Bounds on the spin states of a linear σ bridge between a t₂g¹ ion with an empty e_g orbital and an e_g³ ion

The cluster has seven orbitals and six electrons, with model parameters in eV:
- ion A: orbitals xz, yz, xy and z² at ε = −2, with z² raised by 2; U = 8, J = 1
- ligand L: orbital z at ε = 0; no interaction
- ion B: orbitals z² and x²−y² at ε = −15, with z² raised by 1; U = 8, J = 1
Each atom has Σ εᵢnᵢ + U Σ nᵢ↑nᵢ↓, plus Kanamori's (U − 5J/2)nᵢnⱼ − 2J Sᵢ·Sⱼ + J(c†ᵢ↑c†ᵢ↓cⱼ↓cⱼ↑ + h.c.) for each pair of its orbitals. The hopping −t Σσ (c†ᵢσ cⱼσ + h.c.) has t = 1 for A(z²)–L(z) and B(z²)–L(z).

E(S) is this finite model's lowest energy with total spin S, measured from −27 eV, the rounded minimum without hopping. Which spin is lowest, and how much of the Hilbert space does a proof need?

Bounds are rounded outwards (lower ones down, upper ones up, after a tiny safety margin that can shift even round values). Unless stated otherwise, differences and percentages come from the printed numbers.

Write n(s) for an atom with n electrons and spin s. The atomic multiplets used below are
- A: 1(1/2) at −2; 2(1) at 3; 2(0) at 5; 3(1/2) at 13.438 and 17.562
- L: 0 for any filling
- B: 2(0) at −22.414 and −19.586; 3(1/2) at −25; 4(0) at −20

Sort the states of spin S into classes by the multiplet on each atom. If a state's parts have lengths xₖ, then ⟨H⟩ ≥ Σ fₖxₖ² − 2Σ τₖₗxₖxₗ, where fₖ is class k's atomic energy and τₖₗ, for l < k, is the norm of the hopping between two classes. So this comparison matrix's lowest eigenvalue bounds E(S) from below. H also conserves the parity of the electron count in each of {A(z²), L(z), B(z²)}, A(xz), A(yz), A(xy) and B(x²−y²), so each parity sector can have its own matrix, and E(S) is at least the least of their bounds. Numerically a lowest state lies in (odd, even, even, odd, even) for S = 0 and (odd, odd, even, even, even) for S = 1. There the matrix has 36 classes for S = 0 and 36 classes for S = 1, of which the table lists the main ones.

class | A L B | f | τ to earlier rows, S = 0 | τ to earlier rows, S = 1 | x² at the bound, S = 1 | true weight
1 | 1(1/2) 2(0) 3(1/2) | 0 | – | – | 0.900 | 0.908
2 | 1(1/2) 1(1/2) 4(0) | 5 | 1.00 to 1 | 1.00 to 1 | 0.032 | 0.032
3 | 2(1) 1(1/2) 3(1/2) | 5 | 1.22 to 1 | 1.22 to 1 | 0.056 | 0.050
4 | 2(0) 1(1/2) 3(1/2) | 7 | 0.707 to 1 | 0.707 to 1 | 0.008 | 0.008
5 | 2(1) 2(0) 2(0) | 7.586 | no such state | 1.31 to 3 | 0.002 | 0.0005
6 | 2(0) 2(0) 2(0) | 9.586 | 1.31 to 4 | no such state | – | –
7 | 2(1) 0(0) 4(0) | 10 | no such state | 1.00 to 2, 1.41 to 3 | 0.002 | 0.001
8 | 2(1) 2(0) 2(0) | 10.414 | no such state | 0.541 to 3 | 0.0001 | 0.00005
9 | 2(0) 0(0) 4(0) | 12 | 1.00 to 2, 1.41 to 4 | no such state | – | –
10 | 2(0) 2(0) 2(0) | 12.414 | 0.541 to 4 | no such state | – | –
11 | 3(1/2) 0(0) 3(1/2) | 15.438 | 0.452 to 3, 0.261 to 4 | 0.452 to 3, 0.261 to 4 | 0.00007 | 0.00006
12 | 3(1/2) 1(1/2) 2(0) | 18.024 | 0.369 to 6, 0.924 to 11 | 0.369 to 5, 0.924 to 11 | <10⁻⁵ | <10⁻⁵
13 | 3(1/2) 0(0) 3(1/2) | 19.562 | 1.14 to 3, 0.657 to 4 | 1.14 to 3, 0.657 to 4 | 0.0003 | 0.0002
14 | 3(1/2) 1(1/2) 2(0) | 22.148 | 0.929 to 6, 0.924 to 13 | 0.929 to 5, 0.924 to 13 | <10⁻⁵ | <10⁻⁵
the rest | … | … | … | … | <0.0001 | <0.0001

With their entries unrounded, the whole matrices' lowest eigenvalues are at least −0.5344 and −0.5604. Next, keep all states below a cut in f. Alone they give an upper bound. Keeping their coupling to the rest, whose own block is replaced by floors from its comparison matrix, gives a lower bound. For S = 1 the cuts keep 3, 7, 40, 87 and 140 of 588 states. The last row is a verified diagonalization, and the others took 3.3 s in all.

method | E(0) | E(1)
classes by charge alone | ≥ −0.8610 | ≥ −0.8617
classes by multiplet | ≥ −0.5360 | ≥ −0.5616
classes by multiplet and parity | ≥ −0.5344 | ≥ −0.5604
cut at 1 eV | [−0.535, 0.001] | [−0.561, 0.001]
cut at 3 eV | [−0.535, 0.001] | [−0.561, 0.001]
cut at 6 eV | [−0.5344, −0.4580] | [−0.561, −0.458]
cut at 10 eV | [−0.5344, −0.5208] | [−0.5466, −0.5227]
cut at 16 eV | [−0.5344, −0.5295] | [−0.5430, −0.5366]
all states | [−0.53434, −0.53433] | [−0.54154, −0.54153]

For S = 1 the multiplet bound in the sector shown misses the last row's upper end by 0.01887 eV, or 3.5% of |E(1)|, which measures the gain from hopping. Making the true state's couplings between classes all negative accounts for <0.1% of the unrounded slack; that part is interference around loops of classes. The ground state is a triplet, as the same diagonalization puts the spins not shown at or above 2.860 eV, and the singlet is 7.19 to 7.21 meV higher. Given its upper bound, the rows down to classes by multiplet already exclude the other spin shown.

With every hopping scaled, the bound by multiplet and parity and a Lanczos vector give these brackets.

factor | E(0) | E(1) | width/|E(1)|
0.25 | [−0.03555, −0.03554] | [−0.03568, −0.03558] | 0.28%
0.5 | [−0.14025, −0.14024] | [−0.1422, −0.1407] | 1.1%
1.5 | [−1.12631, −1.12629] | [−1.229, −1.154] | 6.5%
2 | [−1.86506, −1.86504] | [−2.104, −1.933] | 8.8%